Bounds on the lowest ²B₂ and ⁴B₂ levels of Li₂H⁴⁺ (isosceles triangle with apex angle 120°, R = 1 bohr)

Three electrons move in the continuum around fixed nuclei: Li(1) and Li(2) are each a distance R from H, at an angle of 120°, where R = 1. In atomic units Ĥ = h₁ + h₂ + h₃ + 1/r₁₂ + 1/r₁₃ + 1/r₂₃, with h = −∇²/2 − 3/r_Li(1) − 1/r_H − 3/r_Li(2). Energies omit the nuclear repulsion, 2·3/1 + 9/1.732 ≈ 11.196. The point group is C2v, with Li(1) at (0, 0.87, −0.07), H at (0, 0, 0.43) and Li(2) at (0, −0.87, −0.07). In each of the sectors ²B₂ (transforming like y) and ⁴B₂, the levels are E₀ ≤ E₁ ≤ …, with each multiplet counted once. Enclose E₀.

Bounds are rounded outwards (lower ones and ρ down, upper ones up). Percentage gaps come from the printed numbers.

The simplest bound unites the centres. With the hydrogen-like g_A = −∇²/2 − 7/r_A, h = (3/7)g_Li(1) + (1/7)g_H + (3/7)g_Li(2), so dropping the repulsion and filling each g's shells gives at least −55.125 for doublets (1s² 2s) and −36.75 for quartets (1s 2s 2p). The states of h below −1.28 are counted by the eigenvalues above 1 of its Birman–Schwinger kernel. Expanding that in 1950 Sturmians, with a bound on the rest, shows that eigenvalue number 28 is at most 0.978, so there are only 27: 11×a₁ + 7×b₂ + 6×b₁ + 3×a₂. Gaussian orbitals |i⟩ approximate those, and 6×a₁ + 3×b₁ + 3×b₂ + a₂ more allow for correlation. Bounds on their residuals prove h ≥ Σ eᵢ|i⟩⟨i| − 1.28(1 − P), where P projects on all 40. These are the main ones used below, with their radius about the centre of charge, their mean inverse distance from each kind of centre (which shows where they sit) and their e:

orbital | √⟨r²⟩ | ⟨1/r_Li(1)⟩ | ⟨1/r_H⟩ | e
1a₁ | 0.920 | 1.69 | 1.22 | −7.569
1b₂ | 1.01 | 1.88 | 1.00 | −7.051
2a₁ | 1.09 | 1.08 | 1.66 | −4.245
1b₁ | 1.32 | 0.80 | 0.89 | −3.686
3a₁ | 1.3 | 0.91 | 0.84 | −3.607
4a₁ | 1.9 | 0.67 | 0.66 | −2.984
2b₂ | 1.7 | 0.75 | 0.74 | −2.767
1a₂ | 1.7 | 0.74 | 0.67 | −2.710
5a₁ | 2.0 | 0.54 | 0.62 | −2.222

Without repulsion a configuration has its bare energy, the sum of its e. Bazley's projection restores part of the repulsion: by Cauchy–Schwarz, 1/r₁₂ is at least the operator that is (Q r₁₂ Q)⁻¹ on a set Q of orbital pairs and 0 elsewhere. One use of it is to split Ĥ into pairs, as half the sum of hᵢ + hⱼ + 2/rᵢⱼ. Each term is then above −13.370 (³B₂) as a triplet and −13.483 (¹A₁) as a singlet. That gives (3/4)(−13.370 − 13.483) ≥ −20.140 for doublets, which have on average 3/2 pairs of each kind, and (3/2)(−13.370) ≥ −20.055 for quartets, whose three pairs are all triplets. With the three projected repulsions kept together, a state with an electron outside P is only known to lie above the other two electrons' bound plus that electron's −1.28. That is a ceiling on the bounds, at −14.202 − 1.28 = −15.482 for doublets and −13.987 − 1.28 = −15.267 for quartets. With all pairs in Q, the sectors with the lowest bounds are:

sector | lowest configuration | bare | configurations | E₀ ≥
²B₂ | (1a₁)² 1b₂ | −7.569 − 7.569 − 7.051 = −22.189 | 5414 | −19.338
²A₁ | 1a₁ (1b₂)² | −7.569 − 7.051 − 7.051 = −21.671 | 5701 | −18.793
²B₁ | (1a₁)² 1b₁ | −7.569 − 7.569 − 3.686 = −18.824 | 5245 | −16.463
²A₂ | 1a₁ 1b₂ 1b₁ | −7.569 − 7.051 − 3.686 = −18.306 | 4960 | −16.195
⁴B₂ | 1a₁ 1b₂ 2a₁ | −7.569 − 7.051 − 4.245 = −18.865 | 2512 | −16.669
⁴A₂ | 1a₁ 1b₂ 1b₁ | −7.569 − 7.051 − 3.686 = −18.306 | 2402 | −16.275
⁴A₁ | 1a₁ 1b₂ 2b₂ | −7.569 − 7.051 − 2.767 = −17.387 | 2519 | −15.602
⁴B₁ | 1a₁ 1b₂ 1a₂ | −7.569 − 7.051 − 2.710 = −17.330 | 2447 | −15.488

The next bare energies in ²B₂ are 1a₁ 1b₂ 2a₁ at −18.865, 1a₁ 1b₂ 3a₁ at −18.227 and (1a₁)² 2b₂ at −17.905. The next bare energies in ⁴B₂ are 1a₁ 1b₂ 3a₁ at −18.227, 1a₁ 1b₂ 4a₁ at −17.604 and 1a₁ 1b₂ 5a₁ at −16.842. With Q limited to pairs of the lowest orbitals (73 s in all), the ceiling and the first two levels' bounds are:

orbitals | ²B₂ ceiling | E₀ ≥ | E₁ ≥ | ⁴B₂ ceiling | E₀ ≥ | E₁ ≥
2 | −15.538 | −19.608 | −18.274 | −15.308 | −18.274 | −17.636
3 | −15.532 | −19.567 | −17.624 | −15.296 | −17.624 | −17.001
4 | −15.530 | −19.564 | −17.624 | −15.296 | −17.624 | −17.001
6 | −15.514 | −19.520 | −17.002 | −15.285 | −16.823 | −16.285
9 | −15.513 | −19.496 | −16.617 | −15.282 | −16.785 | −16.245
13 | −15.511 | −19.492 | −16.599 | −15.281 | −16.774 | −16.242
27 | −15.507 | −19.471 | −16.571 | −15.278 | −16.751 | −16.209
33 | −15.494 | −19.425 | −16.506 | −15.271 | −16.698 | −16.159
40 | −15.482 | −19.338 | −16.458 | −15.267 | −16.669 | −16.132

For a normalized ψ of K symmetrized correlated Gaussians, λ = ⟨Ĥ⟩ is an upper bound and r = (Ĥ − λ)ψ is the residual. If λ < ρ ≤ E₁, then (Ĥ − E₀)(Ĥ − ρ) ≥ 0, which gives Temple's E₀ ≥ λ − ‖r‖²/(ρ − λ). Even with half its kinetic energy, h is certified to stay above −13.1. So with T the electrons' kinetic energy and any s > 0, Ĥ + c ≥ (T + s)/2 for c = 39.3 + s/2. Dividing the product by Ĥ + c discounts the residual's short wavelengths, and gives the weighted bound E₀ ≥ λ − μ(ρ + c)/(ρ − λ) for a certified μ ≥ 2⟨r|(T + s)⁻¹|r⟩. Both norms are rounded up far enough to cover the rounding of λ.

²B₂ has ρ = −16.458, s = 10 and c = 44.3:

K | λ | ‖r‖² | μ | Temple's bound | weighted bound | seconds
2 | −18.433 | 57.5 | 1.09 | −47.6 | −33.799 | 0.2
4 | −18.953 | 47.3 | 0.402 | −38.0 | −23.439 | 0.4
8 | −19.103 | 34.7 | 0.165 | −32.3 | −20.840 | 1.1
16 | −19.175 | 22.2 | 0.0548 | −27.35 | −19.737 | 3.0
32 | −19.198 | 11.1 | 0.0160 | −23.25 | −19.361 | 7.5
64 | −19.2043 | 7.00 | 0.00394 | −21.76 | −19.2443 | 28
128 | −19.20576 | 3.11 | 0.000895 | −20.34 | −19.21483 | 100

In the last row ρ − λ = 2.74776, so the weighted bound subtracts 0.000895·27.842/2.74776 ≤ 0.00907.

⁴B₂ has ρ = −16.132, s = 10 and c = 44.3:

K | λ | ‖r‖² | μ | Temple's bound | weighted bound | seconds
2 | −16.170 | 49.0 | 0.533 | −1305.7 | −411.264 | 0.3
4 | −16.367 | 33.0 | 0.274 | −156.8 | −49.210 | 0.7
8 | −16.525 | 30.4 | 0.167 | −93.9 | −28.495 | 1.4
16 | −16.595 | 19.1 | 0.0636 | −57.9 | −20.465 | 3.2
32 | −16.621 | 12.6 | 0.0200 | −42.4 | −17.774 | 10
64 | −16.629 | 6.29 | 0.00536 | −29.3 | −16.933 | 30
128 | −16.6315 | 3.23 | 0.00123 | −23.10 | −16.7009 | 110

In the last row ρ − λ = 0.4995, so the weighted bound subtracts 0.00123·28.168/0.4995 ≤ 0.0694.

Here are the lower bounds together. In brackets is each one's gap to the best upper bound, relative to the ionization energy (the ion's ground energy, from a separate trial function, less this level's upper bound: −14.176 + 19.205 = 5.029 for ²B₂) and the mean electron repulsion (2.134 for ⁴B₂).

method | ²B₂ | ⁴B₂
united centres | −55.125 (714%) | −36.75 (943%)
bare | −22.189 (59%) | −18.865 (105%)
pairs | −20.140 (19%) | −20.055 (160%)
Bazley, 40 orbitals | −19.338 (2.6%) | −16.669 (1.8%)
Temple | −20.34 (23%) | −23.10 (303%)
weighted | −19.21483 (0.18%) | −16.7009 (3.3%)
E₀ ∈ | [−19.21483, −19.20576] | [−16.669, −16.6315]

⁴B₂ − ²B₂ is in [2.53676, 2.58333], and the first row whose bound on ⁴B₂ proves that order is "bare". Adding at least 11.196 for the centres puts ²B₂ above −8.019, at least 3.703 above separated ground-state Li⁺ + Li²⁺ + H⁺ (at most −(3 − 5/16)² − 9/2 ≤ −11.722, by a screened 1s² trial function). Adding at least 11.196 for the centres puts ⁴B₂ above −5.473, at least 4.027 above separated ground-state Li²⁺ + Li²⁺ + H (−9/2 − 9/2 − 1/2 = −9.5). The lowest doublet is ²B₂, as the same methods give ²A₁ ≥ −18.793, ²B₁ ≥ −16.463 and ²A₂ ≥ −16.195. The lowest quartet is ⁴B₂, as the same methods give ⁴A₂ ≥ −16.275, ⁴A₁ ≥ −15.602 and ⁴B₁ ≥ −15.488. The last trial functions have these means, which are not bounds (Σ runs over the electrons or their pairs, and equivalent centres are averaged):

state | kinetic energy | r₁₂ | Σ1/rᵢⱼ | Σ1/r_Li(1) | Σ1/r_H
²B₂ | 11.579 | 1.43 | 2.823 | 5.038 | 3.378
⁴B₂ | 11.874 | 1.61 | 2.134 | 4.501 | 3.633